Building the Kantorovich potential of four dipoles on 10 sites of a triangular lattice

A finite lattice model has four dipoles, at most one per site. Along two unit vectors at 60°, the sites are A (3,0), B (3,1), C (2,2), D (0,3), E (1,3), F (2,3), G (0,4), H (1,4), J (2,4), K (1,5):

     A
      B
     C
  D E F
   G H J
      K

The dipolar pair energy 216/r³ is rounded to w = 216, 42, 27, 12, 8, 5, 5, 3 at squared distances r² = 1, 3, 4, 7, 9, 12, 13, 19. The mean occupations are ρ = A 0.1, B 0.7, C 0.6, D 0.4, E 0.7, F 0.2, G 0.5, H 0.3, J 0.3, K 0.2. A plan is a mixture of configurations (lists of occupied sites) with these means, and V is the least mean repulsion of any plan. No quantum state with these occupations has less.

The pair energies are
    B   C  D   E   F   G   H   J   K
A 216  42  8  12  12   5   5   5   3
B     216 12  27  42   8  12  12   5
C         42 216 216  27  42  27  12
D            216  27 216  42  12  12
E                216 216 216  42  27
F                     42 216 216  42
G                        216  27  42
H                            216 216
J                                216

Given any potential u on the sites, call a configuration's repulsion minus its sum of u its net energy. If c is the lowest of the 210 net energies, averaging gives V ≥ c + Σ u_i ρ_i. Start from the Hartree potential Σ_{j≠i} w_ij ρ_j, rounded: u = A 197, B 196, C 403, D 318, E 470, F 481, G 350, H 461, J 224, K 194. The lowest is ACDH, with c = 181 − 197 − 403 − 318 − 461 = −1198, so V ≥ −1198 + 1370.4 = 172.4.

If every lowest configuration has at most k dipoles in a set S, but ρ(S) > k, raising u on S by δ gains δ(ρ(S) − k), until a fuller configuration ties. Each step scans many sets for an S with a large gain. It lists the configurations that are lowest, then one that ties with them soonest and its present net energy.
1. S = BCE has ρ = 2 but gets 1 from ACDH. BCDH has 2 there, at 366 − 196 − 403 − 318 − 461 = −1012, so δ = 186. Now u = (197, 382, 589, 318, 656, 481, 350, 461, 224, 194), c = −1384, V ≥ 358.4.
2. S = DEGJ has ρ = 1.9 but gets 1 from ACDH, BCDH. BEGJ has 3 there, at 332 − 382 − 656 − 350 − 224 = −1280, so δ = 104/2 = 52. Now u = (197, 382, 589, 370, 708, 481, 402, 461, 276, 194), c = −1436, V ≥ 405.2.
3. S = ABCDEGK has ρ = 3.2 but gets 3 from ACDH, BCDH, BEGJ. ACEG has 4 there, at 518 − 197 − 589 − 708 − 402 = −1378, so δ = 58. Now u = (255, 440, 647, 428, 766, 481, 460, 461, 276, 252), c = −1610, V ≥ 416.8.
4. S = DEF has ρ = 1.3 but gets 1 from ACDH, ACEG, BCDH, BEGJ. BEFG has 2 there, at 551 − 440 − 766 − 481 − 460 = −1596, so δ = 14. Now u = (255, 440, 647, 442, 780, 495, 460, 461, 276, 252), c = −1624, V ≥ 421.
5. S = CDFGJK has ρ = 2.2 but gets 2 from ACDH, ACEG, BCDH, BEFG, BEGJ. CEGJ has 3 there, at 555 − 647 − 780 − 460 − 276 = −1608, so δ = 16. Now u = (255, 440, 663, 458, 780, 511, 476, 461, 292, 268), c = −1656, V ≥ 424.2.
6. S = DGK has ρ = 1.1 but gets 1 from ACDH, ACEG, BCDH, BEFG, BEGJ, CEGJ. BDEK has 2 there, at 299 − 440 − 458 − 780 − 268 = −1647, so δ = 9. Now u = (255, 440, 663, 467, 780, 511, 485, 461, 292, 277), c = −1665, V ≥ 425.1.
7. S = ABCFJK has ρ = 2.1 but gets 2 from ACDH, ACEG, BCDH, BDEK, BEFG, BEGJ, CEGJ, CEGK. ACEK has 3 there, at 312 − 255 − 663 − 780 − 277 = −1663, so δ = 2. Now u = (257, 442, 665, 467, 780, 513, 485, 461, 294, 279), c = −1669, V ≥ 425.3.

The lowest configurations can now be mixed into ρ, and such a plan attains the bound:
probability | configuration | repulsion | sum of u
0.3 | BCDH | 216 + 12 + 12 + 42 + 42 + 42 = 366 | 2035
0.2 | BEFG | 27 + 42 + 8 + 216 + 216 + 42 = 551 | 2220
0.2 | CEGJ | 216 + 27 + 27 + 216 + 42 + 27 = 555 | 2224
0.1 | ACEK | 42 + 12 + 3 + 216 + 12 + 27 = 312 | 1981
0.1 | BDEK | 12 + 27 + 5 + 216 + 12 + 27 = 299 | 1968
0.1 | BEGJ | 27 + 8 + 12 + 216 + 42 + 27 = 332 | 2001
Hence V = 0.3·366 + 0.2·551 + 0.2·555 + 0.1·312 + 0.1·299 + 0.1·332 = 425.3, which is 259.65 below the mean field, Σ_{i<j} w_ij ρ_i ρ_j = 684.95. Relative to that 259.65, the gap was 97% initially, 7.7% after step 2, 1.7% after step 4 and 0.077% after step 6.

An error in the potential leaves the bound valid, at this price:
change | a lowest configuration | change in c | change in Σ u_i ρ_i | loss
u_B + 5 | BCDH | −5 | 3.5 | 1.5
u_B − 5 | ACDH | 0 | −3.5 | 3.5
u_C + 5 | ACDH | −5 | 3 | 2
u_C − 5 | BDEK | 0 | −3 | 3
u_D + 5 | ACDH | −5 | 2 | 3
u_D − 5 | ACEG | 0 | −2 | 2
u_J + 5 | BEGJ | −5 | 1.5 | 3.5
u_J − 5 | ACDH | 0 | −1.5 | 1.5